13 repelling beads joined by 18 springs

Classical beads a to m move in a plane. Each of the springs ab, bc, bd, be, cd, cf, de, dm, ef, fg, fj, gh, gk, hi, hj, hk, jk, kl has the energy r²/2, and each of the 78 pairs of beads adds 1/r, r being their distance. Springs can cross. Enclose the lowest energy E₀.

Bounds are rounded outwards (lower ones down, upper ones up), the best c down, and energies in other dimensions up. Unless stated otherwise, gaps come from the printed bounds.

For any w > 0, 1/r ≥ m(w) − wr²/2 with m = (3/2)w^(1/3), and equality at w = 1/r³. Giving each pair a weight w leaves Σ m(w) plus a quadratic form in the positions, with the matrix Ω = L − L(w), where L is the springs' graph Laplacian and L(w) that of the weights. So Ω ⪰ 0 proves E₀ ≥ Σ m(w).

Equal weights. The degrees are 1, 4, 3, 4, 3, 4, 3, 4, 1, 3, 4, 1, 1, and det(λ − L) = λ(λ − 3)²(λ² − 6λ + 4)²(λ³ − 7λ² + 10λ − 2)(λ³ − 11λ² + 34λ − 26). Its lowest nonzero root, 0.23844, must cover the eigenvalue 13w of L(w), so w = 0.01834 (rounded down) and E₀ ≥ 30.85.

Paths. There are 18, 22, 14, 12, 8, 4 pairs at graph distances D = 1, 2, 3, 4, 5, 6. Try w = c/D³. By Cauchy–Schwarz a pair's r² is at most D times the sum of r² along a shortest path, so it loads each spring there by c/D², shared equally among such paths. The loads, divided by c, are
cf ef fg fj: 1 + (10/3)/4 + 5/9 + 6/16 + 4/25 + 2/36 = 2.9794
ab dm hi kl: 1 + 3/4 + 2/9 + 2/16 + 2/25 + 2/36 = 2.2328
bc be cd de gh gk hj jk: 1 + (11/6)/4 + (3/2)/9 + 2/16 + 2/25 + 1/36 = 1.8578
bd hk: 1 + 2/4 + 1/9 = 1.6111
Loads up to 1 keep Ω ⪰ 0, so c ≈ 0.3356. The unrounded c gives m ≈ 1.0424, 0.5212, 0.3475, 0.2606, 0.2085, 0.1737 and E₀ ≥ 40.58. Testing Ω directly allows c = 0.4138, for 43.51.

Free weights. E is convex in the Gram matrix of the beads, so its minimum in 12 dimensions is easy to find, and its unrounded distances give the best w, here rounded down.
pairs | D | r | w | m | r in 2D
ab dm hi kl | 1 | 1.345 | 0.411 | 1.1152 | 1.35
bc be cd de gh gk hj jk | 1 | 1.237 | 0.527 | 1.2116 | 1.06–1.47
bd hk | 1 | 1.104 | 0.743 | 1.3586 | 1.03
cf ef fg fj | 1 | 1.557 | 0.264 | 0.9623 | 1.53
ac ae cm em gi gl ij jl | 2 | 2.492 | 0.0646 | 0.6019 | 2.25–2.82
ad bm hl ik | 2 | 2.262 | 0.0863 | 0.6629 | 2.18
bf df fh fk | 2 | 2.471 | 0.0662 | 0.6068 | 2.56
ce gj | 2 | 1.119 | 0.714 | 1.3407 | 1.00
cg cj eg ej | 2 | 3.012 | 0.0366 | 0.4980 | 2.89–3.06
af fi fl fm | 3 | 3.683 | 0.02 | 0.4072 | 3.78
am il | 3 | 2.997 | 0.0371 | 0.5003 | 2.85
bg bj ch ck dg dj eh ek | 3 | 3.941 | 0.0163 | 0.3803 | 3.95–4.08
ag aj ci cl ei el gm jm | 4 | 5.076 | 0.00764 | 0.2954 | 5.03–5.31
bh bk dh dk | 4 | 4.881 | 0.0086 | 0.3073 | 5.01–5.11
ah ak bi bl di dl hm km | 5 | 5.990 | 0.00465 | 0.2504 | 6.07–6.31
ai al im lm | 6 | 7.054 | 0.00284 | 0.2124 | 7.00–7.56
Ω has the diagonal 0.286, 1.58, 0.718, 1.58, 0.718, 2.599, 0.718, 1.58, 0.286, 0.718, 1.58, 0.286, 0.286, and exact elimination finds only the positive pivots 0.286, 0.368, 0.389, 0.714, 0.007, 0.477, 0.160, 0.950, 0.007, 0.007, 0.007, 0.0003. So E₀ ≥ 47.40. Weights of 14 digits (0.02 s) give 47.42, and with the best of 150 descents in 2D,
47.42 ≤ E₀ ≤ 47.83.

Relative to the upper bound, the gap is 36% with equal weights, 15% with paths, 9.0% with the best c and 0.86% with free weights. The relaxed optimum spans 5 dimensions (numerically), with Σx² = 76.9, 5.10, 5.10, 0.626, 0.626 along its principal axes. The trial has Σx² = 82.4, 10.2. Of the gap, from unrounded values, 3.0% is the quadratic form Ω, and the tangents lose 97.0%, led by the rows of bc (65.0%), ac (15.3%) and ce (7.6%). The best energies found in 1D (57.63) and in 3D (47.43) obey the same bound.